Quantum bond vibrations in a C₁₈H₁₂ skeleton with one five-membered ring, two six-membered rings and one seven-membered ring

In a Su–Schrieffer–Heeger model without Coulomb terms, 18 π electrons in all, each of spin ½, move on 18 carbon atoms, bonded along 1–2–3–4–5–6–7–8–9–10–1, 3–9, 4–18–17–16–15–5, 6–14–13–12–11–7. The one-electron matrix h has −t on each of the 21 bonds, and each t is the coordinate of its own untruncated oscillator, with the potential (t − 1)²/κ and the quantum ω. In units of an unstrained bond's hopping, κ = 0.4 and ω = 0.1. Enclose the ground energy E, counted from the free oscillators' zero-point energy.

Bounds are rounded outwards (lower ones down, upper ones up), and both terms of a bond's energy are rounded so as to lower it. The tables' gaps come from the printed numbers.

At t = 1, det(x + h) = x¹⁸ − 21x¹⁶ + 180x¹⁴ − 2x¹³ − 820x¹² + 26x¹¹ + 2169x¹⁰ − 130x⁹ − 3417x⁸ + 312x⁷ + 3150x⁶ − 378x⁵ − 1587x⁴ + 218x³ + 371x² − 46x − 25. The occupied Hückel levels are −2.499, −2.087, −1.968, −1.351, −1.313, −1.168, −0.850, −0.746, −0.465, which before rounding give −24.895. A Lewis structure that doubles 1–10, 2–3, 4–18, 5–15, 6–14, 7–11, 8–9, 12–13, 16–17, at t = 1.4, gives E ≤ −9·2.4 = −21.6.

At any geometry the electrons' energy is at least −tr|X|, with X = h − μ, and tr|X| ≤ tr(A + XA⁻¹X)/2 for every matrix A > 0. That is quadratic in the t's, so H lies above a set of softened harmonic oscillators. For μ = 0 and a diagonal A, each atom adds −A/2. A bond gains −ct², with c the mean of 1/A on its two atoms, and its ground energy is −c/(1 − κc) + (ω/2)(√(1 − κc) − 1).
A = 1.9, as in McClelland's bound, gives E ≥ −18·0.95 − 21(0.6667 + 0.0056) = −31.2183. Better, take A = 1.8 on the twelve atoms with two bonds and 2.2 on the six atoms with three bonds:
eight bonds of type 2–2: c = 5/9, 1 − κc = 7/9, energy −0.7143 − 0.006
eight bonds of type 2–3: c = 50/99, 1 − κc = 79/99, energy −0.633 − 0.0054
five bonds of type 3–3: c = 5/11, 1 − κc = 9/11, energy −0.5556 − 0.0048
So E ≥ −(12·1.8 + 6·2.2)/2 − 8·0.7203 − 8·0.6384 − 5·0.5604 = −31.0716.

From above, relaxing the bonds to t = 1 + κp, with p the bond order, moves the levels to −3.05, −2.57, −2.46, −1.68, −1.63, −1.46, −1.08, −0.92, −0.62, at an elastic cost of 3.033. From the unrounded levels, that determinant gives E ≤ −27.918, and mixing in states with one phonon and one electron–hole pair gives E ≤ −27.963 (40 ms). The unrounded levels' HOMO–LUMO gap goes from 0.705 to 0.949. The tables give upper minus lower bound relative to the upper bound's gain over Hückel, here 3.068. The choice A = |X|, with μ at the Fermi level, makes the inequality exact at one geometry. At the relaxed one its diagonal is 1.64, 1.56, 1.85, 1.93, 1.91, 1.90, 1.96, 1.50, 1.92, 1.55, 1.62, 1.68, 1.66, 1.64, 1.64, 1.67, 1.68, 1.63. The first two rows are worked above, and each later bound is a separate certificate with a full matrix A.
A | E ≥ | gap
a number | −31.2183 | 106%
by number of bonds | −31.0716 | 101%
|X| with every t ≈ 1.24 | −28.129 | 5.4%
|X| at the relaxed geometry | −28.100 | 4.5%
optimized (0.6 s) | −28.097 | 4.4%

At the relaxed geometry the comparison potential touches the true one and is convex, so for classical nuclei that geometry is the global minimum (to 10⁻⁶ in energy). The optimized A leaves frequencies of 0.73 to 0.90 times ω. Against the determinant it loses 0.179, 1.2% of that in the potential's minimum and 98.8% in zero-point energy, while the phonon admixture gains 0.045. Uncertified:
bonds | Hückel p | relaxed t | mean t in the lower bound
1–2 | 0.59 | 1.22 | 1.23
1–10 | 0.71 | 1.30 | 1.29
2–3 | 0.67 | 1.28 | 1.27
3–4 | 0.45 | 1.17 | 1.17
3–9 | 0.42 | 1.16 | 1.16
4–5 | 0.54 | 1.22 | 1.22
4–18, 5–15 | 0.60 | 1.24 | 1.24
5–6 | 0.44 | 1.17 | 1.17
6–7 | 0.52 | 1.22 | 1.21
6–14 | 0.61 | 1.24 | 1.24
7–8, 9–10 | 0.53 | 1.20 | 1.20
7–11 | 0.57 | 1.23 | 1.23
8–9 | 0.65 | 1.27 | 1.27
11–12 | 0.70 | 1.28 | 1.28
12–13 | 0.62 | 1.25 | 1.25
13–14, 15–16, 17–18 | 0.69 | 1.28 | 1.28
16–17 | 0.63 | 1.25 | 1.25

one change | range of relaxed t | E ≥, relaxed A | E ≥, optimized A | E ≤ | gap
ω = 0.03 | as above | −27.973 | −27.973 | −27.932 | 1.4%
ω = 0.3 | as above | −28.463 | −28.443 | −28.040 | 13%
ω = 0.5 | as above | −28.826 | −28.775 | −28.105 | 21%
ω = 1 | as above | −29.733 | −29.563 | −28.233 | 40%
κ = 0.1 | 1.04 to 1.07 | −25.700 | −25.700 | −25.662 | 5.0%
κ = 0.2 | 1.08 to 1.15 | −26.502 | −26.501 | −26.429 | 4.7%
κ = 0.3 | 1.12 to 1.22 | −27.302 | −27.300 | −27.196 | 4.5%
κ = 1.2 | 1.41 to 1.99 | −34.469 | −34.459 | −34.131 | 3.6%
κ = 1.5 | 1.47 to 2.29 | −36.869 | −36.854 | −36.473 | 3.3%